Klein–Gordon levels of a pion bound to a uniformly charged Ge nucleus, from both sides

In the continuum in three dimensions (ħ = c = 1, unit mass), (E − V)²ψ = (1 − ∇²)ψ with V = −0.234(3 − r²/12.25)/7 for r < 3.5 and −0.234/r beyond. This models a fixed nucleus with Z = 32, with rounded parameters and no other forces, and mc² is taken as 139.6 MeV. Bound the lowest positive E for ℓ = 0, ℓ = 1 and ℓ = 2. Errors are relative to the binding energy 1 − E.

Bounds are rounded outwards (lower ones down, upper ones up). Errors come from the printed numbers.

In each sector, and for any φ(r), completing a square gives 1 − ∇² ≥ M = 1 + φ′ + (2ℓ + 2)φ/r − φ². A solution needs (E − V)² ≥ M somewhere, and V ≤ 0, so E ≥ inf L with L = V + √M. From above, a trial energy E < 1 is at or above the level once ⟨(E − V)²⟩ ≥ 1 + ⟨p²⟩ in some state, so any reduced radial function u gives E ≤ ⟨V⟩ + √(1 + ⟨p²⟩ − ⟨V²⟩ + ⟨V⟩²). From a simple start, and with coefficients from convex optimization, each step adds the term that does best and can be rounded and proved in interval arithmetic, with near ties going to the shorter formula. A few of the others, picked by rank, are compared with it, using unrounded and uncertified optima. The tables give L at a few radii, the lower bound's error, and the time to round and prove it. Errors are measured from the middle of a validated node count's interval.

Take ℓ = 0. As V ≥ −0.234/r, N = ½ + √(0.25 − 0.054756) ≈ 0.941864 gives E ≥ N/√(N² + 0.054756) ≥ 0.9704 (31%).
1. With φ = 0.23, M = 0.46/r + 0.9471 and L ≥ 0.9716, tightest at r ≈ 3.4.
2. Adding r e^(−r) removes 82% of the error. That gain would be 88% as large with e^(−0.5r) and 8.9% with 1/(2 + r). With φ = 0.194 − 0.3r e^(−r), M = 0.388/r + 0.962364 − 0.9e^(−r) + 0.4164r e^(−r) − 0.09r²e^(−2r) and L ≥ 0.9763, tightest at r ≈ 3.2 and 6.6.
3. Adding 1/(1 + r) removes 48% of the error. That gain would be 96% as large with r/(400 + r²) and 62% with r/(4 + r²). With φ = 0.214 − 0.24r e^(−r) − 0.124/(1 + r), M = 0.428/r + 0.954204 − 0.248/(r(1 + r)) + 0.053072/(1 + r) + 0.108624/(1 + r)² − 0.72e^(−r) + 0.34272r e^(−r) − 0.05952r e^(−r)/(1 + r) − 0.0576r²e^(−2r) and L ≥ 0.97681, tightest at r ≈ 1.0, 3.1, 8.1 and ∞.
A node count gives 0.9773534 < E < 0.9773535.
step | L(1) | L(3.6) | L(6.9) | L(12) | L(20) | error | time
1 | 1.0887 | 0.9718 | 0.9729 | 0.9732 | 0.9732 | 25% | 30 ms
2 | 0.9796 | 0.9769 | 0.9763 | 0.9779 | 0.9791 | 4.7% | 90 ms
3 | 0.97685 | 0.97759 | 0.97690 | 0.97701 | 0.97713 | 2.4% | 0.1 s
u = r e^(−0.18r) has ⟨p²⟩ = 0.0324, ⟨V⟩ ≈ −0.038037 and ⟨V²⟩ ≈ 0.001928, so the root is about 1.015834 and E ≤ 0.97780 (2.0%). u = r e^(−0.221√(r² + 16)) has ⟨p²⟩ ≈ 0.0340423, ⟨V⟩ ≈ −0.0392887 and ⟨V²⟩ ≈ 0.0019749, so the root is about 1.0166666 and E ≤ 0.977378 (0.11%). The Schrödinger level, near 0.977711 with its rest mass, is too high by about 1.6%.

Take ℓ = 1. As V ≥ −0.234/r, N = ½ + √(2.25 − 0.054756) ≈ 1.98164 gives E ≥ N/√(N² + 0.054756) ≥ 0.993100 (0.22%).
1. With φ = 0.1201, M = 0.4804/r + 0.98557599 and L ≥ 0.99276, tightest at r ≈ 3.5 and ∞.
2. Adding r/(1 + r²) removes 95% of the error. That gain would be 99% as large with r/(1 + r). With φ = 0.11726 + 0.019r/(1 + r²), M = 0.46904/r + 0.9862500924 + 0.095/(1 + r²) − 0.00445588r/(1 + r²) − 0.038361r²/(1 + r²)² and L ≥ 0.993099, tightest at r ≈ 23.
A node count gives 0.993115422 < E < 0.993115423.
step | L(5) | L(12) | L(20) | L(31) | L(50) | error | time
1 | 0.99323 | 0.99322 | 0.99309 | 0.99299 | 0.99291 | 5.2% | 20 ms
2 | 0.993121 | 0.993101 | 0.993099 | 0.993099 | 0.993100 | 0.24% | 0.1 s
u = r² e^(−0.12r) has ⟨p²⟩ = 9/625 = 0.0144, ⟨V⟩ ≈ −0.01402454 and ⟨V²⟩ ≈ 0.00025932, so the root is about 1.00714317 and E ≤ 0.9931187 (0.048%). u = r^2.02 e^(−0.119r) has ⟨p²⟩ ≈ 0.013882429, ⟨V⟩ ≈ −0.013771592 and ⟨V²⟩ ≈ 0.000249480, so the root is about 1.006887583 and E ≤ 0.99311600 (0.0084%).

Take ℓ = 2. As V ≥ −0.234/r, N = ½ + √(6.25 − 0.054756) ≈ 2.9890247 gives E ≥ N/√(N² + 0.054756) ≥ 0.9969496334 (0.00028%).
1. With φ = 0.0804, M = 0.4824/r + 0.99353584 and L ≥ 0.99676, tightest at r = ∞.
2. Adding r/(4 + r²) removes 99.6% of the error. That gain would be 99.7% as large with 1/(2 + r). With φ = 0.07801 + 0.0133r/(4 + r²), M = 0.46806/r + 0.9939144399 + 0.0931/(4 + r²) − 0.002075066r/(4 + r²) − 0.02677689r²/(4 + r²)² and L ≥ 0.99694887, tightest at r ≈ 40.
3. Adding r/(25 + r²) removes 94% of the error. That gain would be 97% as large with r e^(−0.5r). With φ = 0.078048 + 0.01532r/(4 + r²) − 0.00433r/(25 + r²), φ′ + 6φ/r = 0.468288/r + 0.01532(28 + 5r²)/(4 + r²)² − 0.02165(35 + r²)/(25 + r²)² and L ≥ 0.996949597, tightest at r ≈ 36.
A node count gives 0.9969496418 < E < 0.9969496420.
step | L(10) | L(28) | L(43) | L(62) | L(90) | error | time
1 | 0.99727 | 0.99701 | 0.99693 | 0.99688 | 0.99685 | 6.2% | 20 ms
2 | 0.9969767 | 0.99694951 | 0.99694889 | 0.99694935 | 0.99695002 | 0.025% | 0.1 s
3 | 0.99695336 | 0.996949606 | 0.996949599 | 0.996949602 | 0.996949603 | 0.0015% | 0.2 s
u = r³ e^(−0.078r) has ⟨p²⟩ = 0.006084, ⟨V⟩ ≈ −0.0060839926 and ⟨V²⟩ ≈ 0.0000444166, so the root is about 1.0030336975 and E ≤ 0.996949705 (0.0021%).

Without the node counts, the best bounds above put the steps from one of these levels to the next between 2.194 and 2.277 MeV, and between 0.5351 and 0.5375 MeV.